Shifting the density of three strictly correlated atoms on 6 sites of a triangular lattice

A finite lattice model has three atoms, at most one per site. Along two unit vectors at 60°, the sites are A (0,0), B (1,0), C (0,1), D (1,1), E (0,2), F (0,3):

  A B
   C D
    E
     F

The soft-core pair energy 100/(1 + r⁶/27) is rounded to w = 96, 50, 30, 7, 4 at squared distances r² = 1, 3, 4, 7, 9. For 0 ≤ x ≤ 1 the mean occupations are ρ = A 0.5, B 0.4, C 0.5, D x, E 1 − x, F 0.6. A plan is a mixture of configurations (lists of occupied sites) with these means, and V(x) is the least mean repulsion of any plan.

The pair energies are
   B  C  D  E  F
A 96 96 50 30  4
B    96 96 50  7
C       96 96 30
D          96 50
E             96

Lower bounds. For a potential u on the sites, let c be the least of repulsion minus summed u over the 20 configurations. Averaging over a plan gives V(x) ≥ c + Σ u_i ρ_i(x), a line of slope u_D − u_E. Each u below is optimal at the stated x, and a configuration that attains c is in brackets.
1. At x = 0, u = (0, 20, 92, 46, 109, 0) has c = 222 − 201 = 21 (ACE) and Σuρ = 163 − 63x, so V ≥ 184 − 63x.
2. At x = 1, u = (66, 112, 138, 155, 72, 0) has c = 242 − 359 = −117 (ACD) and Σuρ = 218.8 + 83x, so V ≥ 101.8 + 83x.
3. Lines 1 and 2 cross at x ≈ 0.56, where u = (0, 3, 72, 46, 72, 0) has c = 130 − 72 = 58 (ACF) and Σuρ = 109.2 − 26x, so V ≥ 167.2 − 26x.
4. Lines 1 and 3 cross at x ≈ 0.45, where u = (0, 3, 92, 46, 92, 0) has c = 222 − 184 = 38 (ACE) and Σuρ = 139.2 − 46x, so V ≥ 177.2 − 46x.

Upper bounds. At both ends, and wherever the highest line changes, a plan attains it:
x = 0: 0.5 AEF + 0.4 BCE + 0.1 CEF costs 0.5·130 + 0.4·242 + 0.1·222 = 184.
Lines 1 and 4, x = 6.8/17 = 0.4: 0.4 ADE + 0.4 BCF + 0.1 AEF + 0.1 CEF costs 0.4·176 + 0.4·133 + 0.1·130 + 0.1·222 = 158.8.
Lines 4 and 3, x = 10/20 = 0.5: 0.4 ADE + 0.4 BCF + 0.1 AEF + 0.1 CDF costs 0.4·176 + 0.4·133 + 0.1·130 + 0.1·176 = 154.2.
Lines 3 and 2, x = 65.4/109 = 0.6: 0.4 ADE + 0.4 BCF + 0.1 ADF + 0.1 CDF costs 0.4·176 + 0.4·133 + 0.1·104 + 0.1·176 = 151.6.
x = 1: 0.5 ADF + 0.4 BCD + 0.1 CDF costs 0.5·104 + 0.4·288 + 0.1·176 = 184.8.
Mixing neighbouring plans attains it in between, so V is exact throughout. Its greatest sag below its end-to-end chord is 32.88, and relative to that the largest gap was 12% with 2 lines and 2.8% with 3.

At a kink two potentials are optimal, so their difference stops a combination of counts n from fluctuating:
x | slope | in every optimal plan
0.4 | −63 → −46 | n(BE) = 1
0.5 | −46 → −26 | n(CE) = 1
0.6 | −26 → 83 | 109n(BD) + 66n(AC) = 175
For any bias b between −26 and 83, V(x) − bx is least at x = 0.6.